Free energy of the three-level solid-on-solid model on the trellis lattice

The infinite trellis lattice has sites A and B in each cell (x,y). The bonds are A–A(1,0), A–B, A–B(−1,0), A–B(0,−1), B–B(1,0) and their translates, where a bare letter means cell 0. Each site has a height h = 0 to 2, with steps gᵢⱼ = |hᵢ − hⱼ|, and eᵢ is 1 at either wall (h = 0 or 2) and 0 between them. The Boltzmann weight has a factor (2/3)^gᵢⱼ for each bond and (3/4)^eᵢ for each site. Z sums these weights on a box of N sites with free boundaries. Bound p = lim (ln Z)/N, which is −βf per site.

Bounds are rounded outwards (lower ones down, upper ones up). Gaps and percentages come from the printed numbers.

Give the states 0, 1, 2 independent probabilities (1/8, 3/4, 1/8) on every site. By Gibbs–Bogoliubov, p is at least any state's entropy plus its mean log weight, here 0.7356 + (35/32) ln(2/3) + (1/4) ln(3/4), so p ≥ 0.2202.

Order the sites by y, then x, then letter, and write the weight as a product of one factor W per site, which depends on that site and on a few earlier ones, its shield. Summing over the last site turns its W into a number R(shield), and so on backwards, so each site multiplies Z by between min R and max R. Moving a positive factor from some sites in one W to their translates in another leaves p unchanged, and can make R more even. Each site is numbered 0, and its shield 1, 2, … is the first k of its list, but always includes those before the semicolon, with which it interacts.
A: B(−1,0), A(−1,0), B(0,−1); B(1,−1), B(2,−1), B(3,−1), B(4,−1), B(−2,0)
B: A, B(−1,0); B(1,−1), B(2,−1), B(3,−1), B(−2,0), B(4,−1), B(−3,0)
Shield states are listed up to reflecting the heights.

With nothing moved, only the sites that interact with site 0 matter.
A: W = (2/3)^(g₀₁ + g₀₂ + g₀₃) · (3/4)^e₀, so R(000) = 3/4 + 8/27 + 16/243 = 1081/972, R(001) = R(010) = R(100) = 1/2 + 4/9 + 8/81 = 169/162, R(002) = R(020) = R(022) = 1/3 + 8/27 + 4/27 = 7/9, R(011) = R(101) = R(110) = 1/3 + 2/3 + 4/27 = 31/27, R(012) = R(021) = R(102) = 2×2/9 + 4/9 = 8/9, R(111) = 2×2/9 + 1 = 13/9.
B: W = (2/3)^(g₀₁ + g₀₂) · (3/4)^e₀, so R(00) = 3/4 + 4/9 + 4/27 = 145/108, R(01) = R(10) = 1/2 + 2/3 + 2/9 = 25/18, R(02) = 2×1/3 + 4/9 = 10/9, R(11) = 2×1/3 + 1 = 5/3.
Hence 7/9 × 10/9 ≤ e^(2p) ≤ 13/9 × 5/3, and −0.073 ≤ p ≤ 0.440.

At k = 2, move factors from 2 of A to 0 of A; 1 of A to 0 of B; 1 of B to 0 of A; 2 of B to 0 of B; 1,2 of A to 0,1 of B and 1,2 of B to 0,1 of A.
A: W = (2/3)^(g₀₁ + g₀₂ + g₀₃) · (3/4)^e₀ · (7/9)^(e₀ − e₂) · (13/10)^e₁ · (9/11)^e₀ · (12/11)^(−g₀₁ + g₁₂), so R(000) = 1.311, R(001) = 1.301, R(002) = 0.3545 + 0.4540 + 0.1324 = 0.9409, R(010) = 1.104, R(011) = 1.280, R(012) = 0.9468, R(020) = 1.120, R(021) = 1.328, R(022) = 1.082, R(100) = 1.113, R(101) = 0.273 + 0.935 + 0.121 = 1.329, R(102) = 0.9870, R(110) = 0.9475, R(111) = 1.259.
B: W = (2/3)^(g₀₁ + g₀₂) · (3/4)^e₀ · (10/13)^e₀ · (11/9)^e₁ · (11/13)^(e₀ − e₂) · (11/12)^(g₀₁ − g₁₂), so R(00) = 0.7051 + 0.5885 + 0.1170 ≈ 1.411, R(01) = 0.434 + 0.815 + 0.162 = 1.411, R(02) = 0.3730 + 0.7003 + 0.3134 ≈ 1.387, R(10) = 0.3846 + 0.8595 + 0.1709 = 1.415, R(11) = 2×0.199 + 1 = 1.398.
Hence, rounding outwards, 0.9409 × 1.386 ≤ e^(2p) ≤ 1.330 × 1.416, and 0.132 ≤ p ≤ 0.317.

Next, arbitrary moved factors are optimized for each side separately, the lower one by a local search. The upper bound is then the Markov entropy decomposition, which replaces the entropy per site by that of a site given its shield. Gaps are relative to Δ = p − 0.0058, the gain over uniformly random states, which is 0.247 at the midpoint of the best bounds.
k | shield states | p ≥ | p ≤ | gap/Δ | time
2 | 19 | 0.243 | 0.279 | 15% | 0.1 s
3 | 28 | 0.245 | 0.275 | 12% | 0.1 s
4 | 82 | 0.2505 | 0.2571 | 2.7% | 0.2 s
5 | 244 | 0.2519 | 0.2537 | 0.73% | 0.3 s
6 | 730 | 0.25227 | 0.25312 | 0.34% | 0.6 s
7 | 2,188 | 0.25243 | 0.25289 | 0.19% | 4 s
8 | 6,562 | 0.25252 | 0.25274 | 0.089% | 49 s

Adding B(1,−1) for A and B(2,−1) for B at k = 4 divides the gap by 4.5, while adding B(1,−1) for B at k = 3 removes 17% of it. The Bethe approximation, 0.2468, lies 2.3% of Δ below the best lower bound. At k = 5, the upper bound is 0.440 with nothing moved, 0.3243 with one-site factors, 0.2557 with pairs, 0.2538 with triples and 0.2537 with four-site factors, as with all factors.

The local distribution that attains the k = 8 upper bound has, uncertified, ⟨gᵢⱼ⟩ = 0.441 and ⟨eᵢ⟩ = 0.320, against 0.438 and 0.250 in the product state. With the weight (3/4)^(eᵢ) changed to w^(eᵢ), the bounds on p are these.
w | product state ≥ | k = 5 ≥ | k = 5 ≤
2/5 | 0.111 | 0.119203 | 0.119268
3/5 | 0.172 | 0.19149 | 0.19204
2/3 | 0.193 | 0.21772 | 0.21867
3/4 | 0.220 | 0.2519 | 0.2537
4/5 | 0.236 | 0.2732 | 0.2757
5/6 | 0.247 | 0.2876 | 0.2906
10/11 | 0.273 | 0.3211 | 0.3257